Conditions for an energy difference from 2-RDM bounds: 8 electrons in 6 orbitals of N-methylacetamide with its N–H9 bond stretched to 1.75 Å

N-methylacetamide (C₃H₇NO, SMILES CNC(C)=O, with its heavy atoms numbered from the left), with its N–H9 bond stretched from 1.01 to 1.75 Å. Its heavy atoms lie in the xy plane. Bond lengths in Å: C3–O 1.21. We keep 8 electrons in 6 atom-centred combinations of RHF/6-31G orbitals, and freeze the other 32. They are 1 = sp(N→H9), 2 = s(H9), 3 = pz(C3), 4 = pz(O), 5 = p(O), 6 = pz(N).

H = Σ h_pq E_pq + ½ Σ (pq|rs)(E_pq E_rs − δ_qr E_ps), where E_pq = a_p†a_q + b_p†b_q, and a and b annihilate up and down electrons. Our bounds are for this finite model, defined by these rounded integrals, with h_pq = h_qp, (pq|rs) = (qp|rs) = (rs|pq) and all others zero. All energies are in millihartree.
h11 = −3058, h22 = −1981, h33 = −2642, h44 = −3236, h55 = −3239, h66 = −2925, h12 = −102, h15 = −26, h25 = −13, h34 = −134, h36 = −108, h46 = −19
(11|11) = 776, (11|22) = 353, (11|33) = 320, (11|44) = 213, (11|55) = 222, (11|66) = 641, (22|22) = 666, (22|33) = 194, (22|44) = 140, (22|55) = 143, (22|66) = 289, (33|33) = 649, (33|44) = 368, (33|55) = 365, (33|66) = 336, (44|44) = 803, (44|55) = 692, (44|66) = 222, (55|55) = 737, (55|66) = 231, (66|66) = 695
(12|12) = 9, (13|13) = 2, (15|15) = 1, (16|16) = 54, (26|26) = 2, (34|34) = 5, (35|35) = 2, (36|36) = 4, (45|45) = 38, (46|46) = 1, (56|56) = 1
(11|12) = −15, (11|15) = −9, (11|25) = 3, (11|34) = −6, (11|36) = −10, (11|46) = 9, (22|12) = −6, (22|15) = −3, (22|34) = −3, (33|12) = −3, (33|15) = 6, (33|25) = 3, (33|34) = −7, (33|36) = −10, (33|46) = 2, (44|12) = −4, (44|15) = 1, (44|25) = 2, (44|34) = −13, (44|36) = −7, (44|46) = 10, (55|12) = −4, (55|15) = 2, (55|25) = 3, (55|34) = −10, (55|36) = −7, (55|46) = 8, (66|12) = −18, (66|15) = −7, (66|25) = 4, (66|34) = −6, (66|36) = −7, (66|46) = 10
(12|15) = 1, (12|25) = −1, (12|36) = 1, (12|46) = −1, (13|16) = −3, (13|35) = 1, (14|16) = 1, (16|23) = 1, (16|24) = −1, (16|26) = 2, (16|56) = 2, (26|56) = 1, (34|46) = −1, (36|46) = −1

Let Δ be the energy of the lowest doublet with 7 electrons less that of the lowest singlet with 8, which is an ionization energy within these orbitals. The difference of two lower bounds only estimates Δ. A rigorous window takes each lower bound against the other state's upper bound, so its width is the sum of the two gaps. Which conditions narrow it? The variational 2-RDM (two-electron reduced density matrix) lower bound, or bootstrap, is a semidefinite program. Its unknowns are the one- and two-body moments (expectation values), and it minimizes ⟨H⟩ under conditions that the true state meets. The moments that it finds, the minimizer, need not be those of any state. They can be taken real, and averaged over spin rotations and the changes of orbitals' signs that leave H unchanged. For an open shell, averaging over rotations makes the program smaller but the bound weaker. We start with the sum rules ⟨N⟩ = 8, ⟨E_pq N⟩ = 8⟨E_pq⟩ and ⟨S²⟩ = 0 for the singlet, or ⟨N⟩ = 7, ⟨E_pq N⟩ = 7⟨E_pq⟩ and ⟨S²⟩ = ¾ for the doublet, and with ⟨O†O⟩ ≥ 0 for every O that removes two electrons (the P condition), adds two (Q) or moves one (G). At each step we try further conditions, going on to larger ones, up to a limit, if none gains much. We shortlist them by their results, and from that list keep for both states the cheapest that narrows the window at least nine tenths as much as the best. Where a cost differs between the states we give the larger.

For orbital 1, say, α1 = a1†a1, β1 = b1†b1, α1′ = 1 − α1, n1 = E11, m1 = 2 − n1, q1 = n1 − 1, S1 is its spin, and s1 projects on single occupation. Numbers are computed in floating point unless they are called proved. Proved bounds are rounded outwards. Unproved energies and gains can be off by 1 in their last digit, as we round them so that they add up. Working uses the printed numbers, an expectation value given without working uses the unrounded moments, and a 0 may be a small number rounded.

The upper bounds come from trial states. Their main configurations are given as the number of electrons in each orbital, with their weights rounded down.
With 8 electrons, the lowest singlet eigenvector is at −14151.616, with 111122 29.9%, 110222 23.0%, 111221 10.1%, 201122 6.8%, 200222 5.9%, 112121 5.3%.
With 7 electrons, the lowest doublet eigenvector is at −13799.231, with 111121 33.2%, 201121 24.4%, 110221 8.8%, 110122 8.0%, 200221 7.5%, 200122 3.5%.
They put Δ at 352.385.

Step 1. P, Q and G leave gaps of 4.036 and 11.432. So the difference of the two lower bounds has an error of −7.396, and the window on Δ has width 15.468.

We look at the singlet. We show a few of the moments, rounded, in units of 10⁻⁴. We mostly pick ones that differ a lot from the trial state's, or that a test below depends on.
moment | meaning | trial state | minimizer
q1 | excess electrons in sp(N→H9) | 1249 | 1347
S1·S4 | spin correlation of sp(N→H9) and pz(O) | −70 | −201
S2·S4 | spin correlation of s(H9) and pz(O) | 65 | 176
S2·S5 | spin correlation of s(H9) and p(O) | −95 | −144
S2·S6 | spin correlation of s(H9) and pz(N) | −109 | −202
E15 | an electron from p(O) to sp(N→H9) | 1073 | 1157
E36 | an electron from pz(N) to pz(C3) | 5317 | 5371
Against the trial state, the minimizer changes the terms of H that move no electrons by −7.00. Among the others, it saves most on moving an electron from pz(N) to pz(C3) (−1.86), then an electron from p(O) to sp(N→H9) (−0.68).

To find the numbered tests, we scan thousands of simple inequalities at the minimizer, and pick a few that it breaks, favouring short ones with a large estimated gain.

(1) An odd number of electrons in sp(N→H9) and s(H9) leaves a net spin. With Y = q1 + q2 − 1 and T = S1 + S2 + 2 S5, Y + 2Tz is odd, so its square is at least 1, and averaging over rotations gives 3Y² + 4T² ≥ 3.
⟨Y²⟩ = ⟨3 − 2 q1 − 2 q2 − s1 − s2 + 2 q1q2⟩ = 30000 − 2(1347) − 2(−1043) − 7051 − 7233 + 2(−2708) = 9692
⟨T²⟩ = ⟨¾ s1 + ¾ s2 + 3 s5 + 2 S1·S2 + 4 S1·S5 + 4 S2·S5⟩ = ¾(7051) + ¾(7233) + 3(233) + 2(−5241) + 4(−37) + 4(−144) = 206
⟨3Y² + 4T² − 3⟩ = 3(9692) + 4(206) − 30000 = −100, which is impossible. The trial state gives 80.

We look at the doublet.
moment | meaning | trial state | minimizer
m5 | holes in p(O) | 77 | 544
S2·S4 | spin correlation of s(H9) and pz(O) | −173 | −15
S3·S6 | spin correlation of pz(C3) and pz(N) | −2322 | −2596
E63 | an electron from pz(C3) to pz(N) | 5331 | 5451
E21E63 | electrons from sp(N→H9) to s(H9) and from pz(C3) to pz(N) | 5104 | 5881
Against the trial state, the minimizer changes the terms of H that move no electrons by −10.79. Among the others, it saves most on moving an electron from pz(C3) to pz(N) (−3.82), then an electron from p(O) to sp(N→H9) (−2.49).

(2) An odd number of electrons in pz(C3), pz(O) and pz(N) leaves a net spin. With Y = q3 + q4 + q6 and T = S3 + S4 + S6, Y + 2Tz is odd, so 3Y² + 4T² ≥ 3.
⟨Y²⟩ = ⟨3 − s3 − s4 − s6 + 2 q3q4 + 2 q3q6 + 2 q4q6⟩ = 30000 − 6415 − 7333 − 8049 + 2(−2118) + 2(−1532) + 2(−259) = 385
⟨T²⟩ = ⟨¾ s3 + ¾ s4 + ¾ s6 + 2 S3·S4 + 2 S3·S6 + 2 S4·S6⟩ = ¾(6415) + ¾(7333) + ¾(8049) + 2(−3641) + 2(−2596) + 2(1218) ≈ 6310
⟨3Y² + 4T² − 3⟩ = 3(385) + 4(6310) − 30000 = −3605, which is impossible. The trial state gives 74.

Erdahl's T2 condition is ⟨O†O + OO†⟩ ≥ 0 for any sum O of products of a creator followed by two annihilators. The three-body terms cancel.
(3) This tests the amplitude for moving two electrons from sp(N→H9) and pz(C3) to s(H9) and pz(N) with the T2 operators u = a2†a3a4, v = a1†a4a6 and w = b1†a4b6, writing (u,v) for ⟨u†v + vu†⟩.
(u,u) = ⟨α2′α3α4 + α2α3′α4′⟩ = ⟨¼ − ¼ q2q3 − ¼ q2q4 + ¼ q3q4 − ⅓ S2·S3 − ⅓ S2·S4 + ⅓ S3·S4⟩ = 2500 − ¼(485) − ¼(−458) + ¼(−2118) − ⅓(209) − ⅓(−15) + ⅓(−3641) ≈ 685
(v,v) = ⟨α1′α4α6 + α1α4′α6′⟩ = ⟨¼ − ¼ q1q4 − ¼ q1q6 + ¼ q4q6 − ⅓ S1·S4 − ⅓ S1·S6 + ⅓ S4·S6⟩ = 2500 − ¼(595) − ¼(−134) + ¼(−259) − ⅓(119) − ⅓(593) + ⅓(1218) ≈ 2489
(w,w) = ⟨β1′α4β6 + β1α4′β6′⟩ = ⟨¼ − ¼ q1q4 − ¼ q1q6 + ¼ q4q6 + ⅓ S1·S4 − ⅓ S1·S6 − ⅓ S4·S6⟩ = 2500 − ¼(595) − ¼(−134) + ¼(−259) + ⅓(119) − ⅓(593) − ⅓(1218) = 1756
(u,v) = ⟨a2†a6†a3a1⟩ = ⟨⅙ E21E63 − ⅙ E61E23⟩ = ⅙(5881) − ⅙(−2577) ≈ 1410
(u,w) = ⟨−a2†b6†b1a3⟩ = ⟨−⅙ E21E63 − ⅓ E61E23⟩ = −⅙(5881) − ⅓(−2577) ≈ −121
(v,w) = ⟨a1†b6†b1a6⟩ = ⟨−⅔ S1·S6⟩ = −⅔(593) ≈ −395
For O = 11u − 6v − w, (O,O) = 121(685) + 36(2489) + 1756 − 132(1410) − 22(−121) + 12(−395) = −13953, which is impossible. The trial state gives 16866. Mixing in 13953/30819 ≈ 45% of the trial state would repair it, so alone it can close at most that much of the gap.

T1 is like T2, but for products of three annihilators. T2′ extends T2 by letting each of its two squares add its own single annihilators, on any of the same orbitals, to O. Braces limit O to some orbitals. Three sets in braces give the orbitals for each of O's three factors. Doublet or quartet limits O to that spin. We can ask that a few orbitals have a positive reduced density matrix, with only the electron numbers and spins that the other orbitals can complete. Its higher moments are new unknowns, shared with any other condition on those orbitals.
A condition's cost is its number of Lagrange multipliers: one for an equation or inequality, and r(r + 1)/2 for each spin block with r rows, which makes 2034 for P, Q and G. Its gain is the rise in the bound when we add it and solve again.
To search for good orbitals for a type of condition, we estimate the gains of many choices for one state, solve with up to three of the most promising, and list the best for that state. Other candidates may just take the orbitals of a numbered test. In all we solve with 14 conditions, and list 8.
condition | cost | singlet's gain | doublet's gain | error | width
(3) alone | 1 | 0.000 | 0.710 | −6.686 | 14.758
(3) with any coefficients | 6 | 0.000 | 0.727 | −6.669 | 14.741
(2) for every choice of orbitals | 20 | 0.000 | 1.581 | −5.815 | 13.887
quartet T1 on {1,2,3,4,5} | 55 | 0.000 | 0.000 | −7.396 | 15.468
(1) for every choice of orbitals | 60 | 0.026 | 0.000 | −7.422 | 15.442
T1 on {4}{2,3}{1,5,6} | 99 | 0.000 | 1.874 | −5.522 | 13.594
density matrix of {3,4,6} | 104 | 0.762 | 3.506 | −4.652 | 11.200
T2′ on {4,6}†{3}{4,6} | 115 | 0.013 | 1.162 | −6.247 | 14.293
We keep the density matrix of {3,4,6}, and the gaps become 3.274 and 7.926.

Step 2. The doublet has the larger gap.
moment | meaning | trial state | minimizer
m5 | holes in p(O) | 77 | 360
q1q6 | excess electrons in sp(N→H9) times excess electrons in pz(N) | 82 | −134
S1·S2 | spin correlation of sp(N→H9) and s(H9) | −4133 | −4234
S1·S6 | spin correlation of sp(N→H9) and pz(N) | 457 | 668
E15 | an electron from p(O) to sp(N→H9) | 624 | 915

The negative eigenvalues of the whole T1 matrix, over spin orbitals, add up to −2465 in those units, with most weight on products of the orbitals 126 (15%), 124 (11%), 123 (7%) and 134 (4%). Those of T2 add up to −12243, led by 1†12 (4%), 3†12 (4%), 2†12 (4%) and 6†12 (3%).

(4) W = 5 S1·S2 − 3 S1·S6 vanishes unless sp(N→H9) has an unpaired electron. If only orbital 2 has one too, W ≥ −15/4, and if only 6 has, W ≥ −¾. If both have, W is ½ in the quartet and −4 or 3 in the doublets. So W ≥ −4 s1.
⟨4 s1 + 5 S1·S2 − 3 S1·S6⟩ = 4(5657) + 5(−4234) − 3(668) = −546, which is impossible. The trial state gives 451. So alone it can close at most 546/997 ≈ 55% of the gap.

(5) This tests the amplitude for moving an electron from p(O) to sp(N→H9) with the T1 operators u = a1a2b6, v = a1b2a6 and w = a2a5b6.
(u,u) = ⟨α1α2β6 + α1′α2′β6′⟩ = ⟨¼ + ¼ q1q2 + ¼ q1q6 + ¼ q2q6 + ⅓ S1·S2 − ⅓ S1·S6 − ⅓ S2·S6⟩ = 34
(v,v) = ⟨α1β2α6 + α1′β2′α6′⟩ = ⟨¼ + ¼ q1q2 + ¼ q1q6 + ¼ q2q6 − ⅓ S1·S2 + ⅓ S1·S6 − ⅓ S2·S6⟩ = 3301
(w,w) = ⟨α2α5β6 + α2′α5′β6′⟩ = ⟨¼ + ¼ q2 + ¼ q6 − ¼ q2m5 + ¼ q2q6 − ¼ m5q6 + ⅓ S2·S5 − ⅓ S2·S6 − ⅓ S5·S6⟩ = 2024
(u,v) = ⟨−a2†b6†b2a6⟩ = ⟨⅔ S2·S6⟩ = −469
(u,w) = ⟨a1†a5 − a1†a5α2 − a1†a5β6⟩ = ⟨−⅙ E15q2 − ⅓ E15q6 + ⅙ E25E12 − ⅙ E65E16⟩ = −222
(v,w) = 0
For O = 7u + v + w, (O,O) = 49(34) + 3301 + 2024 + 14(−469) + 14(−222) + 2(0) = −2683, which is impossible. The trial state gives 1042. So alone it can close at most 2683/3725 ≈ 72% of the gap.

We solve with 12 conditions, and list 9.
condition | cost | singlet's gain | doublet's gain | error | width
(4) alone | 1 | 0.000 | 0.786 | −3.866 | 10.414
(5) alone | 1 | 0.000 | 0.790 | −3.862 | 10.410
density matrix of {1,2,6} | 104 | 0.775 | 2.479 | −2.948 | 7.946
quartet T1 | 210 | 0.000 | 0.307 | −4.345 | 10.893
T1 on {1,2,5,6} | 220 | 0.249 | 2.308 | −2.593 | 8.643
quartet T2 on {1,2,5,6} | 300 | 0.364 | 1.535 | −3.481 | 9.301
density matrices of {1,2,3}, {1,2,5} and {1,2,6} | 312 | 0.876 | 3.189 | −2.339 | 7.135
T1 on {1,2}{1,3,6}{1,2,3,5} | 423 | 0.465 | 2.592 | −2.525 | 8.143
T2′ on {1,2,6}†{1,2}{1,6} | 423 | 0.123 | 1.249 | −3.526 | 9.828
We keep the density matrices of {1,2,3}, {1,2,5} and {1,2,6}, and the gaps become 2.398 and 4.737.

Step 3. The doublet has the larger gap.
moment | meaning | trial state | minimizer
m5 | holes in p(O) | 77 | 309
S1·S4 | spin correlation of sp(N→H9) and pz(O) | 174 | 64
S2·S4 | spin correlation of s(H9) and pz(O) | −173 | −2
E15 | an electron from p(O) to sp(N→H9) | 624 | 872
E63 | an electron from pz(C3) to pz(N) | 5331 | 5392

We solve with 23 conditions, and list 11.
condition | cost | singlet's gain | doublet's gain | error | width
density matrix of {1,2,4} | 104 | 0.002 | 0.005 | −2.336 | 7.128
T2′ on {3,4}†{1}{1,2} | 108 | 0.000 | 0.014 | −2.325 | 7.121
quartet T1 | 210 | 0.000 | 0.102 | −2.237 | 7.033
T2′ on {5}†{3,6}{1,2,5} | 274 | 0.311 | 0.000 | −2.650 | 6.824
quartet T2 on {1,2,5,6} | 300 | 0.007 | 0.074 | −2.272 | 7.054
T2 on {1,2,5}†{3,6}{3,4,6} | 345 | 0.366 | 0.504 | −2.201 | 6.265
density matrices of {1,2,4}, {1,3,4}, {1,3,5} and {1,3,6} | 416 | 0.441 | 0.373 | −2.407 | 6.321
T1 on {1,2,3,4,6} | 875 | 0.549 | 0.821 | −2.067 | 5.765
quartet T2 on {1,2,3,4,6} | 1275 | 0.268 | 0.256 | −2.351 | 6.611
density matrices of {1,2,5,6} and {1,3,4,6} | 1692 | 1.035 | 2.601 | −0.773 | 3.499
quartet T2 on {1,2,3,4,5,6}†{1,3,4,6}{2,3,4,6} | 1830 | 0.698 | 0.300 | −2.737 | 6.137
We keep the density matrices of {1,2,5,6} and {1,3,4,6}, and the gaps become 1.363 and 2.136.

Step 4. The doublet has the larger gap.
moment | meaning | trial state | minimizer
S1·S4 | spin correlation of sp(N→H9) and pz(O) | 174 | 309
S2·S4 | spin correlation of s(H9) and pz(O) | −173 | −271
E63 | an electron from pz(C3) to pz(N) | 5331 | 5378
E61E32 | electrons from sp(N→H9) to pz(N) and from s(H9) to pz(C3) | 53 | −106
E61E42 | electrons from sp(N→H9) to pz(N) and from s(H9) to pz(O) | −3 | 134

(6) This tests the amplitude for moving two electrons from sp(N→H9) and s(H9) to pz(C3) and pz(N) with the T1 operators u = a3a4a6, v = a1a2a3 and w = a1a2a4.
(u,u) = ⟨α3α4α6 + α3′α4′α6′⟩ = ⟨¼ + ¼ q3q4 + ¼ q3q6 + ¼ q4q6 + ⅓ S3·S4 + ⅓ S3·S6 + ⅓ S4·S6⟩ = 1
(v,v) = ⟨α1α2α3 + α1′α2′α3′⟩ = ⟨¼ + ¼ q1q2 + ¼ q1q3 + ¼ q2q3 + ⅓ S1·S2 + ⅓ S1·S3 + ⅓ S2·S3⟩ = 55
(w,w) = ⟨α1α2α4 + α1′α2′α4′⟩ = ⟨¼ + ¼ q1q2 + ¼ q1q4 + ¼ q2q4 + ⅓ S1·S2 + ⅓ S1·S4 + ⅓ S2·S4⟩ = 103
(u,v) = ⟨a4†a6†a2a1⟩ = ⟨⅙ E41E62 − ⅙ E61E42⟩ = −43
(u,w) = ⟨−a3†a6†a2a1⟩ = ⟨−⅙ E31E62 + ⅙ E61E32⟩ = −53
(v,w) = ⟨−a4†a3 + a4†a3α1 + a4†a3α2⟩ = ⟨−⅙ E43 + ⅙ E43q1 + ⅙ E43q2 − ⅙ E13E41 − ⅙ E23E42⟩ = 22
For O = 3u + v + w, (O,O) = 9(1) + 55 + 103 + 6(−43) + 6(−53) + 2(22) = −365, which is impossible. The trial state gives 111.

We solve with 10 conditions, and list 6.
condition | cost | singlet's gain | doublet's gain | error | width
(6) with any coefficients | 6 | 0.000 | 0.035 | −0.738 | 3.464
density matrices of {1,2,4}, {1,3,5}, {1,4,5} and {2,3,4} | 416 | 0.004 | 0.044 | −0.733 | 3.451
T2′ on {3,4,6}†{1,2}{1,2,5} | 711 | 0.040 | 0.145 | −0.668 | 3.314
density matrix of {1,2,4,6} | 846 | 1.100 | 0.784 | −1.089 | 1.615
T2′ on {4,6}†{1,2,5}{3,4,6} | 1347 | 0.480 | 0.031 | −1.222 | 2.988
T1 on {3,4,6}{1,2,3,4}{1,2,4,5,6} | 1901 | 0.360 | 0.572 | −0.561 | 2.567
We keep the density matrix of {1,2,4,6}, and the gaps become 0.263 and 1.352. The window is narrower, but the two errors cancel less well than before.

For comparison, P, Q and G would leave 2.183 and 4.333 with all of T1 at a cost of 2695, or 0.067 and 0.766 with all of T2′ at a cost of 30201.

For the member of the multiplet with Sz = S, which S₊ annihilates, instead of the average over rotations, P, Q and G alone would cost 5772 and leave an energy gap of 4.939 for the doublet.

For the conditions that we kept, the Lagrange multipliers write H as a constant plus terms with nonnegative expectation values (a sum-of-squares certificate, too long to print). Rounding them and the trial states, checking in exact arithmetic and rounding the result outwards proves −14151.879 ≤ E(singlet) ≤ −14151.615 and −13800.584 ≤ E(doublet) ≤ −13799.231.
So 351.031 ≤ Δ ≤ 352.648.